A quantum dot of 20 unit cubes in three layers

Layer 1:
· · · · ·
· A B C ·
· · D E ·

Layer 2:
F G · · ·
H I J K ·
L M N O P

Layer 3:
· · · · ·
· · Q R ·
· · S T ·

Layers are stacked along z, with x to the right and y up the page. Bound the lowest eigenvalue λ of the continuum −∇² in the union of A to T, with ψ = 0 on its surface. Then bound the probabilities of some well-occupied cubes.

Bounds, including those on probabilities, are rounded outwards (lower ones down, upper ones up). Gaps and the probabilities' ranges come from the printed bounds.

Enlarging the dot lowers λ, so the enclosing 5×3×3 box gives λ ≥ π²(1/25 + 1/9 + 1/9) ≥ 2.588. The ball of the same volume 20, with a radius just under 1.6839, lies lower too (Faber–Krahn), so λ ≥ π²/1.6839² ≥ 3.480. Along a wall-to-wall chord of length ℓ, the kinetic energy is at least π²/ℓ² per unit probability. Summed over the axis-parallel chords through a point, 1/ℓ² is 1/25 + 1/9 + 1/4 = 361/900 in N and O; 1/16 + 1/9 + 1/4 = 61/144 in I, J and K; 1/9 + 1/9 + 1/4 = 17/36 in B and C; 1/9 + 1/4 + 1/4 = 11/18 in D, E, Q, R, S and T; 1/25 + 1/9 + 1 = 259/225 in L and M; 1/16 + 1/9 + 1 = 169/144 in H; and no less in A, F, G and P. So λ ≥ 361π²/900 ≥ 3.958.

A plane section, which costs at least its own lowest level (certified separately), can replace two of the chords. Each cube then pays for its section and for the chord normal to it.

normal | sections and their lower bounds | a cheapest cube | λ ≥
x | BDJNQS, CEKORT 3.56; AGIM 8.10; FHL 10.96; P 19.73 | N: 3.56 + π²/25 | 3.95
y | ABCHIJKQR 2.69; DELMNOPST 3.02; FG 12.33 | H: 2.69 + π²/9 | 3.78
z | FGHIJKLMNOP 2.52; ABCDE 4.69; QRST 4.93 | J: 2.52 + π²/9 | 3.61

The inscribed 2×2×3 box BCDEJKNOQRST gives λ ≤ 11π²/18 ≤ 6.032. A better trial state mixes the normalized ground states of four boxes, each extended by zero: u₁ on BCDEJKNOQRST (2×2×3, level 6.032), u₂ on HIJKLMNO (4×2×1, level 12.96), u₃ on ABCIJK (3×1×2, level 13.44) and u₄ on FGHILM (2×3×1, level 13.44). Where they overlap, (∫uᵢuⱼ, ∫∇uᵢ·∇uⱼ) is (0.429, 1.80) for u₁u₂; (0.394, 1.84) for u₁u₃; (0.321, 1.79) for u₂u₃; (0.487, 5.63) for u₂u₄; (0.0802, 0.00614) for u₃u₄. These are rounded to the safe side, and ψ = 20u₁ + 2u₂ + u₃ − u₄ has ∫ψ² ≥ 455.2556 and ∫|∇ψ|² ≤ 2693.74772, so λ ≤ 5.918.

Hersch's method gives each shared face its own number p, and adds p∫ψ² over that face to the energy on one side and −p∫ψ² on the other, which changes nothing in total. Each cube then separates into intervals with these Robin coefficients at their ends (∞ at walls), and λ is at least the lowest cube's level. The table gives each interval's two coefficients and its ground state, with rounded constants and coordinates measured within the cube, and adds up the exact levels, each rounded down.

cube | x ends: ground state | y | z | level ≥
A | (∞, −1.6): sinh(1.43x) | (∞, ∞): sin(πy) | (∞, −1.7): sinh(1.55z) | −2.04 + 9.86 − 2.42 = 5.40
B | (1.6, 0.2): cos(1.13x − 0.96) | (0.3, ∞): sin(1.74(1−y)) | (∞, −0.6): sin(1.05z) | 1.27 + 3.03 + 1.10 = 5.40
C | (−0.2, ∞): sin(1.43(1−x)) | (−0.1, ∞): sin(1.50(1−y)) | (∞, −0.6): sin(1.05z) | 2.05 + 2.26 + 1.10 = 5.41
D | (∞, 0.2): sin(1.69x) | (∞, −0.3): sin(1.35y) | (∞, −0.8): sin(0.759z) | 2.85 + 1.82 + 0.57 = 5.24
E | (−0.2, ∞): sin(1.43(1−x)) | (∞, 0.1): sin(1.63y) | (∞, −0.8): sin(0.759z) | 2.05 + 2.66 + 0.57 = 5.28
F | (∞, −2.3): sinh(2.25x) | (−0.7, ∞): sin(0.921(1−y)) | (∞, ∞): sin(πz) | −5.06 + 0.84 + 9.86 = 5.64
G | (2.3, ∞): sin(2.35(1−x)) | (−3.1, ∞): sinh(3.09(1−y)) | (∞, ∞): sin(πz) | 5.50 − 9.54 + 9.86 = 5.82
H | (∞, −2.5): sinh(2.46x) | (1, 0.7): cos(1.21y − 0.69) | (∞, ∞): sin(πz) | −6.08 + 1.47 + 9.86 = 5.25
I | (2.5, −1.4): sinh(1.34x + 0.60) | (0.7, 3.1): sin(1.54(1−y) + 0.46) | (1.7, ∞): sin(2.22(1−z)) | −1.81 + 2.36 + 4.94 = 5.49
J | (1.4, 0.1): cos(1.03x − 0.94) | (0.2, ∞): sin(1.69(1−y)) | (0.6, 1): cos(1.18z − 0.47) | 1.06 + 2.85 + 1.38 = 5.29
K | (−0.1, ∞): sin(1.50(1−x)) | (−0.2, ∞): sin(1.43(1−y)) | (0.6, 0.6): cos(1.04z − 0.52) | 2.26 + 2.05 + 1.08 = 5.39
L | (∞, −2.2): sinh(2.14x) | (∞, −1): y | (∞, ∞): sin(πz) | −4.58 + 9.86 = 5.28
M | (2.2, −2.3): cosh(2.30x + 1.9) | (∞, −0.7): sin(0.921y) | (∞, ∞): sin(πz) | −5.30 + 0.84 + 9.86 = 5.40
N | (2.3, 0.3): sin(1.29x + 0.51) | (∞, −0.2): sin(1.43y) | (0.8, 1): cos(1.25z − 0.57) | 1.66 + 2.05 + 1.55 = 5.26
O | (−0.3, 3.8): sin(1.02(1−x) + 0.26) | (∞, 0.2): sin(1.69y) | (0.8, 0.8): cos(1.19z − 0.59) | 1.04 + 2.85 + 1.40 = 5.29
P | (−3.8, ∞): sinh(3.80(1−x)) | (∞, ∞): sin(πy) | (∞, ∞): sin(πz) | −14.42 + 9.86 + 9.86 = 5.30
Q | (∞, 0.2): sin(1.69x) | (0, ∞): cos(πy/2) | (−1, ∞): (1−z) | 2.85 + 2.46 = 5.31
R | (−0.2, ∞): sin(1.43(1−x)) | (−0.1, ∞): sin(1.50(1−y)) | (−0.6, ∞): sin(1.05(1−z)) | 2.05 + 2.26 + 1.10 = 5.41
S | (∞, 0.2): sin(1.69x) | (∞, 0): sin(πy/2) | (−1, ∞): (1−z) | 2.85 + 2.46 = 5.31
T | (−0.2, ∞): sin(1.43(1−x)) | (∞, 0.1): sin(1.63y) | (−0.8, ∞): sin(0.759(1−z)) | 2.05 + 2.66 + 0.57 = 5.28

Hence λ ≥ 5.24, set by D, which beats the planes' 3.95. Subdividing tightens this. Each row below uses the optimal p on its grid for the lower bound, and Rayleigh–Ritz with piecewise triquadratic functions for the upper one. Graded parts grow as 1:3:5 from both ends.

parts per side | numbers p | functions | lower | upper | gap/upper | time
1 | 32 | 69 | 5.33 | 5.66 | 5.8% | 10 ms
2 equal | 368 | 875 | 5.40 | 5.59 | 3.4% | 60 ms
4 equal | 3392 | 8535 | 5.482 | 5.569 | 1.6% | 0.8 s
4 graded | 3392 | 8535 | 5.505 | 5.563 | 1.0% | 0.9 s
6 graded | 11952 | 30659 | 5.529 | 5.559 | 0.54% | 10 s

Add a potential ±v where the ground state has probability P. As a trial state it gives λ(±v) ≤ λ ± vP, so with λ ≤ 5.559, Hersch's lower bounds on λ(+v) and λ(−v) confine P.

place | v | λ(+v) ≥ | λ(−v) ≥ | proved range of P | best trial state
J | 2 | 5.839 | 5.080 | 14.0% to 24.0% | 18.6%
N | 2 | 5.817 | 5.110 | 12.9% to 22.5% | 17.4%
O | 2 | 5.740 | 5.195 | 9.0% to 18.2% | 13.6%